The scattering length of the potential (2 + r)e^(−r) in the s wave, bounded by its Born series

In the continuum in three dimensions, H = −∇² + g v(r) (ħ = 1, mass ½), with v(r) = (2 + r)e^(−r). At zero energy and ℓ = 0 the radial function R approaches 1 − a/r. How tightly do N Born terms confine a at g = −0.28 and g = 0.5, and what changes with v multiplied by e^(−r)?

Bounds are rounded outwards (lower ones down, upper ones up), as is the limit on the eigenvalues x, but coefficients in formulas go to the nearest. Percentages, except shares of μ, come from the printed numbers.

Expand r R = Σ(−g)ⁿfₙ from the free solution f₀ = r. Later orders are bounded and solve −fₙ₊₁″ = v fₙ with fₙ₊₁(0) = 0. Then a = m₀g − m₁g² + m₂g³ − …, with mₙ = fₙ₊₁(∞).

v f₀ = (2r + r²)e^(−r)
f₁ = 10 − (10 + 6r + r²)e^(−r)
m₀ = 10
v f₁ = (20 + 10r)e^(−r) − (20 + 22r + 8r² + r³)e^(−2r)
f₂ = 103/4 − (40 + 10r)e^(−r) + (57/4 + 85r/8 + 11r²/4 + r³/4)e^(−2r)
m₁ = 103/4 = 25.75
v f₂ = (103/2 + 103r/4)e^(−r) − (80 + 60r + 10r²)e^(−2r) + (57/2 + 71r/2 + 129r²/8 + 13r³/4 + r⁴/4)e^(−3r)
f₃ = 34799/486 − (103 + 103r/4)e^(−r) + (155/4 + 20r + 5r²/2)e^(−2r) − (7147/972 + 1159r/162 + 21r²/8 + 47r³/108 + r⁴/36)e^(−3r)
m₂ = 34799/486 ≈ 71.60288
v f₃ = (34799/243 + 34799r/486)e^(−r) − (206 + 309r/2 + 103r²/4)e^(−2r) + (155/2 + 315r/4 + 25r² + 5r³/2)e^(−3r) − (7147/486 + 21055r/972 + 4019r²/324 + 755r³/216 + 53r⁴/108 + r⁵/36)e^(−4r)
f₄ = 66749749/331776 − (69598/243 + 34799r/486)e^(−r) + (3193/32 + 103r/2 + 103r²/16)e^(−2r) − (1340/81 + 1405r/108 + 10r²/3 + 5r³/18)e^(−3r) + (1975009/995328 + 1206815r/497664 + 24437r²/20736 + 1979r³/6912 + 121r⁴/3456 + r⁵/576)e^(−4r)
m₃ = 66749749/331776 ≈ 201.1892
m₄ ≈ 566.2666, m₅ ≈ 1594.287

These are moments of a positive measure μ on the eigenvalues x of the Birman–Schwinger kernel K = √v (−∇²)⁻¹ √v, and a = ∫ g dμ/(1 + gx). Here Tr K = 4 and Tr K² = 33/4 = 8.25, which exceeds each x², so 0 < x < 1/0.34. For g > −0.34, Jensen's inequality for dμ shows that 10g/(1 + 103g/40) is below a for repulsion and above it for attraction. For x dμ it gives a ≤ 10g − (103g²/4)/(1 + 69598g/25029). For (1 − 0.34x)dμ, whose mean is (m₁ − 0.34m₂)/(m₀ − 0.34m₁) = 68284/60507, it gives a ≥ 2.02012g/(1 + 68284g/60507) + 7.97988g/(1 + 50g/17). With m₀m₂ − m₁² = 205933/3888, m₀m₃ − m₁m₂ = 83666203/497664 and m₁m₃ − m₂² ≈ 53.649, the two-point Gauss rule sharpens the first formula to (10g + 5.99053g²)/(1 + 3.17405g + 1.01290g²). Decimals are shown rounded, while these formulas, the Born sums and the bounds use unrounded ones. The tables use such rules for N moments, fixing nodes at the ends of the range as needed (Radau, Lobatto), and gaps are relative to a as found by direct integration.

At g = −0.28 the sector has no bound state, since 0.28 < 0.34:
N | Born sum | lower | upper | gap
1 | −2.800 | −15.9 | −2.8 | 107%
2 | −4.819 | −14.3 | −10.0 | 35%
3 | −6.391 | −13.5 | −11.91 | 13%
4 | −7.627 | −12.83 | −12.221 | 5.0%
5 | −8.602 | −12.275 | −12.23161 | 0.35%
6 | −9.370 | −12.2341 | −12.2320740 | 0.017%
Direct integration (uncertified) gives −12.2320820, so the four-term sum misses by 38% and the Gauss rule by 0.091%.

At g = 0.5 the series diverges, its radius being below m₀/m₁ ≈ 0.3883:
N | Born sum | lower | upper | gap
1 | 5.000 | 2.02 | 5.00 | 130%
2 | −1.438 | 2.18 | 2.40 | 9.6%
3 | 7.513 | 2.260 | 2.307 | 2.1%
4 | −5.061 | 2.28769 | 2.2966 | 0.39%
5 | 12.63 | 2.28802 | 2.288470 | 0.020%
6 | −12.28 | 2.2884180 | 2.288447 | 0.0013%
Direct integration (uncertified) gives 2.2884193, so the upper bound has 92% of the slack at N = 4.

With v multiplied by e^(−r):
v f₀ = (2r + r²)e^(−2r)
f₁ = 7/8 − (7/8 + r + r²/4)e^(−2r)
m₀ = 7/8 = 0.875
v f₁ = (7/4 + 7r/8)e^(−2r) − (7/4 + 23r/8 + 3r²/2 + r³/4)e^(−4r)
f₂ = 213/512 − (21/32 + 7r/32)e^(−2r) + (123/512 + 149r/512 + 15r²/128 + r³/64)e^(−4r)
m₁ = 213/512 ≈ 0.4160156
v f₂ = (213/256 + 213r/512)e^(−2r) − (21/16 + 35r/32 + 7r²/32)e^(−4r) + (123/256 + 421r/512 + 269r²/512 + 19r³/128 + r⁴/64)e^(−6r)
f₃ = 106781/497664 − (639/2048 + 213r/2048)e^(−2r) + (497/4096 + 21r/256 + 7r²/512)e^(−4r) − (23779/995328 + 5777r/165888 + 353r²/18432 + 65r³/13824 + r⁴/2304)e^(−6r)
m₂ = 106781/497664 ≈ 0.2145644
m₃ ≈ 0.1119231
Now Tr K = 3/4 = 0.75 and Tr K² = 73/256 ≈ 0.28516, so 0 < x < 1/1.87. For g > −1.87, 0.135695g/(1 + 0.152293g) + 0.739305g/(1 + 100g/187) ≤ a ≤ 7g/8 − (213g²/512)/(1 + 106781g/207036). At g = −0.28 that is −0.283147 ≤ a ≤ −0.283120, around the integrated −0.283131620, a gap of 0.0095% instead of 13%. The Gauss rule (7g/8 + 0.100972g²)/(1 + 0.590843g + 0.0356979g²) gives a ≤ −0.283131559. Numerically, the largest x is 1/1.913 instead of 1/0.3552, and its share of μ 89% instead of 90%.